A waveguide of width 3 with two bulges

x | 0 | 1 | 3 | 5 | 6 | 8 | 9 | 12 | 14 | 16 | 20 | 26
ceiling | 3 | 2 | 4 | 7 | 6 | 5 | 4 | 5 | 4 | 5 | 9 | 7
floor | 0 | 1 | 2 | 3 | 2 | 2 | 1 | 2 | 3 | 2 | 3 | 4

Two hard walls run straight between these heights, and level beyond them. Bound the eigenvalues λₙ of −∇² below the continuum.

Bounds are rounded outwards (lower ones down, upper ones up), and all levels with the potential V are rounded down. Gaps and percentages come from the printed numbers.

The continuum's edge is π²/9 = 1.096623. A cross-section of width w costs at least V = π²/w², so the lowest level of −f″ + Vf is a lower bound. Trial states f(x) times the local transverse ground state instead see W = V + (π²(a² + ab + b²)/3 + (a − b)²/4)/w², where a and b are the floor's and ceiling's slopes. So every level of −f″ + Wf is an upper bound (Born–Huang).

x | w | a, b | Ww²
0 to 1 | 3 to 1 | 1, −1 | 4π²/3 + 1 = 14.16
1 to 3 | 1 to 2 | 1/2, 1 | 19π²/12 + 1/16 = 15.69
3 to 5 | 2 to 4 | 1/2, 3/2 | 25π²/12 + 1/4 = 20.81
5 to 6 | 4 | −1, −1 | 2π² = 19.74
6 to 8 | 4 to 3 | 0, −1/2 | 13π²/12 + 1/16 = 10.75
8 to 9 | 3 | −1, −1 | 2π² = 19.74
9 to 12 | 3 | 1/3, 1/3 | 10π²/9 = 10.97
12 to 14 | 3 to 1 | 1/2, −1/2 | 13π²/12 + 1/4 = 10.94
14 to 16 | 1 to 3 | −1/2, 1/2 | 13π²/12 + 1/4 = 10.94
16 to 20 | 3 to 6 | 1/4, 1 | 23π²/16 + 9/64 = 14.33
20 to 26 | 6 to 3 | 1/6, −1/3 | 37π²/36 + 1/16 = 10.21

At the energy edge − κ², the solution that decays on the left starts with f′/f = κ. By Sturm, a level lies lower exactly if f has a node or ends with f′/f < −κ. In unit steps, integrate with each step's least V at κ = 0.82, and with its largest W at κ = 0.7. The integration carries unrounded values.

to x | w there | least V | f′/f | largest W | f′/f
1 | 1 | 1.097 | 0.820 | 14.159 | 3.678
2 | 3/2 | 4.386 | 1.960 | 15.689 | 3.884
3 | 2 | 2.467 | 1.455 | 6.973 | 2.530
4 | 3 | 1.097 | 0.914 | 5.203 | 2.149
5 | 4 | 0.617 | 0.589 | 2.312 | 1.354
6 | 4 | 0.617 | 0.496 | 1.234 | 0.882
7 | 7/2 | 0.617 | 0.462 | 0.878 | 0.625
8 | 3 | 0.806 | 0.568 | 1.195 | 0.734
9 | 3 | 1.097 | 0.764 | 2.193 | 1.207
10 | 3 | 1.097 | 0.809 | 1.218 | 0.855
11 | 3 | 1.097 | 0.818 | 1.218 | 0.797
12 | 3 | 1.097 | 0.820 | 1.218 | 0.785
13 | 2 | 1.097 | 0.820 | 2.736 | 1.412
14 | 1 | 2.467 | 1.386 | 10.942 | 3.211
15 | 2 | 2.467 | 1.427 | 10.942 | 3.215
16 | 3 | 1.097 | 0.911 | 2.736 | 1.520
17 | 15/4 | 0.702 | 0.635 | 1.592 | 1.052
18 | 9/2 | 0.487 | 0.430 | 1.019 | 0.734
19 | 21/4 | 0.358 | 0.252 | 0.708 | 0.486
20 | 6 | 0.274 | 0.074 | 0.520 | 0.264
21 | 11/2 | 0.274 | −0.078 | 0.337 | −0.025
22 | 5 | 0.326 | −0.195 | 0.408 | −0.244
23 | 9/2 | 0.395 | −0.280 | 0.504 | −0.468
24 | 4 | 0.487 | −0.301 | 0.638 | −0.815
25 | 7/2 | 0.617 | −0.167 | 0.833 | −2.497
26 | 3 | 0.806 | 0.203 | 1.134 | node

The first ends above −0.82 with no node, so no level is below 0.4242. The second has a node, so λ₁ ≤ 0.6067. These and finer steps give these levels, where with V only the first is a bound:

step | levels with V | with W
1 | 0.4338, 0.7466, 0.8602, 1.0548 | 0.5967, 1.0054
1/4 | 0.4635, 0.7988, 0.9184, 1.096454 | 0.5501, 0.9333
1/32 | 0.4735, 0.8156, 0.9387 | 0.5384, 0.9141

Cutting off a lead 1.5 widths down with a Robin wall of coefficient κ leaves a tail that costs at least its threshold minus κ². So λₙ is at least the smaller of that and the cut region's n-th level, which finite elements bound by Lehmann–Goerisch. The same functions, with tails that decay at the rate κ, give upper bounds. Binding is the edge minus the upper bound.

n | κ | lower | upper | binding/edge | gap/binding
1 | 0.7581 | 0.521775 | 0.521776 | 52.4% | 0.00017%
2 | 0.4601 | 0.884838 | 0.884839 | 19.3% | 0.00047%

Neumann cuts at x = 0 and 26 leave level 3 at or above 1.160, so exactly two levels lie below the edge. Of the binding energies of the first two, in steps of 1/32, V gives 108% and 133%, and W gives 97% and 86%. The stepped V also has one spurious level.